Building Bazley's bound for ¹A₁, ³A₁ and ³B₂ in LiH₆⁷⁺ (pentagonal bipyramid, R = 1.5 bohr)

Two electrons move in the continuum around fixed nuclei: H(1) and H(2) are the poles of a pentagonal bipyramid with every edge R, and Li, H(3), H(4), H(5) and H(6) go round its equator, where R = 1.5. In atomic units Ĥ = h₁ + h₂ + 1/r₁₂, with h = −∇²/2 − 1/r_H(1) − 1/r_H(2) − 3/r_Li − 1/r_H(3) − 1/r_H(4) − 1/r_H(5) − 1/r_H(6). Energies omit the nuclear repulsion, 11·1/1.5 + 4·3/1.5 + 1/1.577 + 3·1/2.427 + 2·3/2.427 ≈ 19.676. The point group is C2v, with H(1) at (0.79, 0, −0.28), Li at (0, 0, 0.99), H(3) at (0, 1.21, 0.11) and H(4) at (0, 0.75, −1.32) and the others placed by symmetry. In each of the sectors ¹A₁ (totally symmetric), ³A₁ and ³B₂ (transforming like y), the levels are E₀ ≤ E₁ ≤ …, with each multiplet counted once. Which configurations carry the lower bound on E₀?

Bounds are rounded outwards (lower ones down, upper ones up). Gaps and percentages come from the printed numbers.

The states of h below −1.85 are counted by the eigenvalues above 1 of its Birman–Schwinger kernel. Expanding that in 2695 Sturmians, with a bound on the rest, shows that eigenvalue number 28 is at most 0.993, so there are only 27: 12×a₁ + 6×b₂ + 6×b₁ + 3×a₂. Gaussian orbitals |i⟩ approximate those, and 5×a₁ + 2×b₂ + b₁ + a₂ more, marked °, allow for correlation. Bounds on their residuals prove h ≥ Σ eᵢ|i⟩⟨i| − 1.85(1 − P), where P projects on all 36. These are the main ones used below, with their radius about the centre of charge, their mean inverse distance from each kind of centre (which shows where they sit) and their e:

orbital | √⟨r²⟩ | ⟨1/r_H(1)⟩ | ⟨1/r_Li⟩ | ⟨1/r_H(3)⟩ | ⟨1/r_H(4)⟩ | e
1a₁ | 1.07 | 0.71 | 2.88 | 0.70 | 0.43 | −8.083
2a₁ | 1.11 | 1.05 | 0.93 | 0.76 | 0.77 | −5.915
1b₂ | 1.35 | 0.72 | 0.76 | 0.99 | 0.59 | −5.033
3a₁ | 1.5 | 0.72 | 0.73 | 0.66 | 0.95 | −4.325
4a₁ | 1.7 | 0.67 | 0.70 | 0.82 | 0.51 | −3.903
2b₂ | 1.7 | 0.62 | 0.67 | 0.62 | 0.82 | −3.823
5a₁ | 1.8 | 0.68 | 0.74 | 0.60 | 0.45 | −3.518
6a₁ | 2.2 | 0.57 | 0.64 | 0.48 | 0.48 | −3.068
4b₂ | 2.3 | 0.49 | 0.53 | 0.58 | 0.46 | −2.749
7a₁ | 2.1 | 0.58 | 0.66 | 0.53 | 0.63 | −2.746
6b₂ | 3.0 | 0.39 | 0.42 | 0.40 | 0.43 | −2.171
12a₁ | 3.6 | 0.36 | 0.41 | 0.33 | 0.33 | −1.901
17a₁° | 2.4 | 0.57 | 1.72 | 0.55 | 0.40 | −0.688

Without repulsion a configuration has its bare energy, the sum of its e. A state with an electron outside P is only known to lie above −8.083 − 1.85 = −9.933, a ceiling on every bound from these orbitals. Bazley's projection restores part of the repulsion: by Cauchy–Schwarz, 1/r₁₂ is at least the operator that is (Q r₁₂ Q)⁻¹ on a set Q of configurations and 0 elsewhere, so that replacement lowers every level. A bound is set either by an eigenvalue of the matrix inside Q or by something left outside. Q starts from the lowest configuration. Each later step adds the lowest one outside if that holds the bound down, and otherwise the one that gains most at that step. The first few give a certificate: with their bare energies D on a diagonal and a rounded matrix M ≥ Q r₁₂ Q, completing squares in D + M⁻¹ − x leaves as many negative ones as there are eigenvalues below x. That is done with the exact M⁻¹ and shown rounded, without terms under 0.0005, and rounding M and x can leave it a little below the table's row for the same configurations. The conclusions use each table's last row, and not these short certificates.

¹A₁ has 17·18/2 (a₁⊗a₁) + 8·9/2 (b₂⊗b₂) + 7·8/2 (b₁⊗b₁) + 4·5/2 (a₂⊗a₂) = 227 configurations. From above, 128 correlated Gaussians give −14.5463, which leaves 1.6197 to recover from bare (1a₁)².

added to Q | its bare energy | bound set by | E₀ ≥ | recovered
(1a₁)² | −8.083 − 8.083 = −16.166 | Q's matrix | −14.867 | 80.2%
1a₁ 2a₁ | −8.083 − 5.915 = −13.998 | Q's matrix | −14.836 | 82.1%
1a₁ 5a₁ | −8.083 − 3.518 = −11.601 | Q's matrix | −14.824 | 82.9%
1a₁ 4a₁ | −8.083 − 3.903 = −11.986 | Q's matrix | −14.815 | 83.4%
1a₁ 17a₁° | −8.083 − 0.688 = −8.771 | Q's matrix | −14.806 | 84.0%
1a₁ 6a₁ | −8.083 − 3.068 = −11.151 | Q's matrix | −14.794 | 84.7%
1a₁ 12a₁ | −8.083 − 1.901 = −9.984 | Q's matrix | −14.786 | 85.2%
all 227 |  | Q's matrix | −14.678 | 91.9%

For the first three, with x = −14.825:

rows of M | rows of M⁻¹, to four decimals | diagonal of D + M⁻¹ − x
0.770  −0.222  −0.120 | 1.3707  0.2016  0.0891 | 0.0297
−0.222  1.492  0.039 | 0.2016  0.7003  −0.0018 | 1.5273
−0.120  0.039  1.758 | 0.0891  −0.0018  0.5749 | 3.7989

The quadratic form is about 3.799(v₃ + 0.023v₁)² + 1.527(v₂ + 0.132v₁)² + 0.0010v₁². Outside Q nothing is below 1a₁ 3a₁ at −12.408, so E₀ ≥ −14.825, against the table's −14.824.

³A₁ has 17·16/2 (a₁⊗a₁) + 8·7/2 (b₂⊗b₂) + 7·6/2 (b₁⊗b₁) + 4·3/2 (a₂⊗a₂) = 191 configurations. From above, 128 correlated Gaussians give −13.3123, which leaves 0.6857 to recover from bare 1a₁ 2a₁.

added to Q | its bare energy | bound set by | E₀ ≥ | recovered
1a₁ 2a₁ | −8.083 − 5.915 = −13.998 | Q's matrix | −13.389 | 88.8%
1a₁ 3a₁ | −8.083 − 4.325 = −12.408 | Q's matrix | −13.373 | 91.1%
1a₁ 4a₁ | −8.083 − 3.903 = −11.986 | Q's matrix | −13.370 | 91.6%
2a₁ 3a₁ | −5.915 − 4.325 = −10.240 | Q's matrix | −13.367 | 92.0%
2a₁ 4a₁ | −5.915 − 3.903 = −9.818 | Q's matrix | −13.364 | 92.5%
1a₁ 7a₁ | −8.083 − 2.746 = −10.829 | Q's matrix | −13.362 | 92.8%
2a₁ 5a₁ | −5.915 − 3.518 = −9.433 | Q's matrix | −13.360 | 93.0%
all 191 |  | Q's matrix | −13.336 | 96.5%

For the first three, with x = −13.371:

rows of M | rows of M⁻¹, to four decimals | diagonal of D + M⁻¹ − x
1.641  −0.356  −0.154 | 0.6378  0.1094  0.0498 | 0.0108
−0.356  2.037  0.084 | 0.1094  0.5106  −0.0146 | 1.4736
−0.154  0.084  1.788 | 0.0498  −0.0146  0.5643 | 1.9493

The quadratic form is about 1.949(v₃ + 0.026v₁ − 0.007v₂)² + 1.474(v₂ + 0.075v₁)² + 0.0013v₁². Outside Q nothing is below 1a₁ 5a₁ at −11.601, so E₀ ≥ −13.371, against the table's −13.370.

³B₂ has 17·8 (a₁⊗b₂) + 7·4 (b₁⊗a₂) = 164 configurations. From above, 128 correlated Gaussians give −12.4161, which leaves 0.6999 to recover from bare 1a₁ 1b₂.

added to Q | its bare energy | bound set by | E₀ ≥ | recovered
1a₁ 1b₂ | −8.083 − 5.033 = −13.116 | Q's matrix | −12.497 | 88.4%
1a₁ 2b₂ | −8.083 − 3.823 = −11.906 | Q's matrix | −12.487 | 89.9%
1a₁ 4b₂ | −8.083 − 2.749 = −10.832 | Q's matrix | −12.478 | 91.2%
1b₂ 4a₁ | −5.033 − 3.903 = −8.936 | Q's matrix | −12.472 | 92.0%
2a₁ 2b₂ | −5.915 − 3.823 = −9.738 | Q's matrix | −12.468 | 92.6%
4a₁ 4b₂ | −3.903 − 2.749 = −6.652 | Q's matrix | −12.467 | 92.7%
1a₁ 6b₂ | −8.083 − 2.171 = −10.254 | Q's matrix | −12.466 | 92.9%
all 164 |  | Q's matrix | −12.449 | 95.3%

For the first three, with x = −12.479:

rows of M | rows of M⁻¹, to four decimals | diagonal of D + M⁻¹ − x
1.615  −0.312  −0.250 | 0.6505  0.1046  0.0715 | 0.0135
−0.312  1.997  −0.083 | 0.1046  0.5183  0.0289 | 1.0913
−0.250  −0.083  2.395 | 0.0715  0.0289  0.4260 | 2.0730

The quadratic form is about 2.073(v₃ + 0.035v₁ + 0.014v₂)² + 1.091(v₂ + 0.095v₁)² + 0.0012v₁². Outside Q nothing is below 2a₁ 1b₂ at −10.948, so E₀ ≥ −12.479, against the table's −12.478.

Taking out of the full Q every configuration with an orbital of one symmetry lowers the bounds by:

orbitals | ¹A₁ | ³A₁ | ³B₂
a₁ | 1.488 (to bare (1a₁)²) | 0.662 (to bare 1a₁ 2a₁) | 0.667 (to bare 1a₁ 1b₂)
b₂ | 0.016 | 0.002 | 0.667 (to bare 1a₁ 1b₂)
b₁ | 0.014 | 0.002 | 0.002
a₂ | under 0.001 | under 0.001 | 0.002

The full bounds took 170 s. In the vector that attains each (uncertified), the slack comes from the projected repulsion and from replacing h by e. Those two parts reach from the unrounded bound up to that vector's own true energy, and so need not add up to the gap to the Gaussians' upper bound. That gap is also given relative to the ionization energy (the ion's ground energy, from a separate trial function, less this level's upper bound: −8.074 + 14.546 = 6.472 for ¹A₁, −8.074 + 13.312 = 5.238 for ³A₁, −8.074 + 12.416 = 4.342 for ³B₂).

sector | leading weights | true − projected repulsion | ⟨h₁ + h₂⟩ − bare | gap
¹A₁ | (1a₁)² 0.959, 1a₁ 2a₁ 0.032 | 1.5081 − 1.3756 = 0.1325 | 0.0192 | 0.1317 (2.0%)
³A₁ | 1a₁ 2a₁ 0.989, 1a₁ 3a₁ 0.0079, 1a₁ 4a₁ 0.00093 | 0.6486 − 0.6419 = 0.0067 | 0.0171 | 0.0237 (0.45%)
³B₂ | 1a₁ 1b₂ 0.985, 1a₁ 2b₂ 0.011, 1a₁ 4b₂ 0.0014 | 0.6609 − 0.6446 = 0.0163 | 0.0187 | 0.0329 (0.76%)